A one-dimensional complex A₃B with contact forces

The real line holds three bosons A of mass 5 and charge −1 and one particle B of mass 3 and charge 4. H = Σpᵢ²/2mᵢ + Σgᵢⱼδ(xᵢ − xⱼ) over six pairs (ħ = 1), with the charges' products g(AA) = 1 and g(AB) = −4. Is A₃B stable, and where is the bottom E of its spectrum?

Decimal bounds, including those on the margin of stability, are rounded outwards (lower ones down, upper ones up). Percentages come from the printed bounds.

A pair of reduced mass μ has the cusp exp(−κ|x|), with κ = −μg: κ(AA) = −1 × 5/2 = −5/2 and κ(AB) = 4 × 15/8 = 15/2. So AB is bound at −½ × 15/2 × 4 = −15.

Hall–Post: the internal kinetic energy is the sum of the pairs' relative ones with weights (mᵢ + mⱼ)/18, and each weight divides that pair's energy. Dropping the AA repulsion leaves E ≥ −3 × 15/(4/9) = −405/4 = −101.2500.

Barta: E is at least the least Hψ/ψ of any positive ψ. The product ψ of the six cusps cancels every δ, and decays in each gap at the rate a = Σκ of the pairs spanning it. With vᵢ = −∂ᵢ ln ψ/mᵢ, the two orderings up to reflection have
ordering | a | v | Hψ/ψ = −Σ½mv² | probability
AAAB | 5/2, 10, 45/2 | −1/2, −3/2, −5/2, 15/2 | −5/8 − 45/8 − 125/8 − 675/8 = −425/4 | 1/10
AABA | 5/2, 10, 5/2 | −1/2, −3/2, 5/2, 1/2 | −5/8 − 45/8 − 75/8 − 5/8 = −65/4 | 9/10
The least value, in AAAB, proves E ≥ −425/4 = −106.2500. The probabilities go as 1/Πa, and averaging gives E ≤ −101/4 = −25.2500.

The v need not be a gradient. Squaring ∂ᵢ + mᵢvᵢ proves E ≥ −max Σ½mv² whenever the separation speeds of two neighbours, before and after their exchange, add up to at least −2g: −2 for AA and 8 for AB. The optimum rounds to this, with v reversed and negated in mirror images.
ordering | v | Σ½mv²
AAAB | 0, −0.92, −1.92, 4.73 | 44.89135
AABA | −1.43, −2.43, 1.57, 2.92 | 44.88785
In AAAB, for instance, AA has 2 × (−0.92) = −1.84, AA has 2 × (−1) = −2 and AB has 6.65 + 1.35 = 8 with AABA. Hence E ≥ −44.89135.

For an upper bound, let the rate in a gap depend freely on the two groups that it separates: a = 7.6 for A–A₂B, 18 for B–A₃ and 14 for A₂–AB.
ordering | probability | v | Σ½mv² | contacts Σga
AAAB | 0.2969 | −1.52, −1.28, −0.8, 6 | 65.47 | 7.6 + 14 − 72 = −50.4
AABA | 0.7031 | −1.52, −1.28, 32/15, 1.52 | 22.47 | 7.6 − 56 − 30.4 = −78.8
The unrounded entries give E ≤ −35.1292, and sums of 3, 8 and 24 such functions, with identical particles told apart and then symmetrized, give −36.8993, −37.4246 and −37.5776 (1.4 s).

Against E ≤ −37.5776, relative gaps are 169% for Hall–Post, 183% for Barta and 19% for the unrounded v, whose bound is −44.8897 (9 ms). Dropping the AA repulsion lowers that to −54.552. Uncertified, the optimum's multipliers (and the trial state) give probability 0.493 (0.643) to AABA and 0.507 (0.357) to AAAB, while ⟨δ⟩ is 1.95 (3.56) for AA and 7.97 (7.15) for AB.

The same bound on the fragments gives thresholds of at least −30.4630 for A + A₂B, −15 for A₂ + AB and 0 for B + A₃. So A₃B is stable, by at least 7.1146, or about 19% of |E|.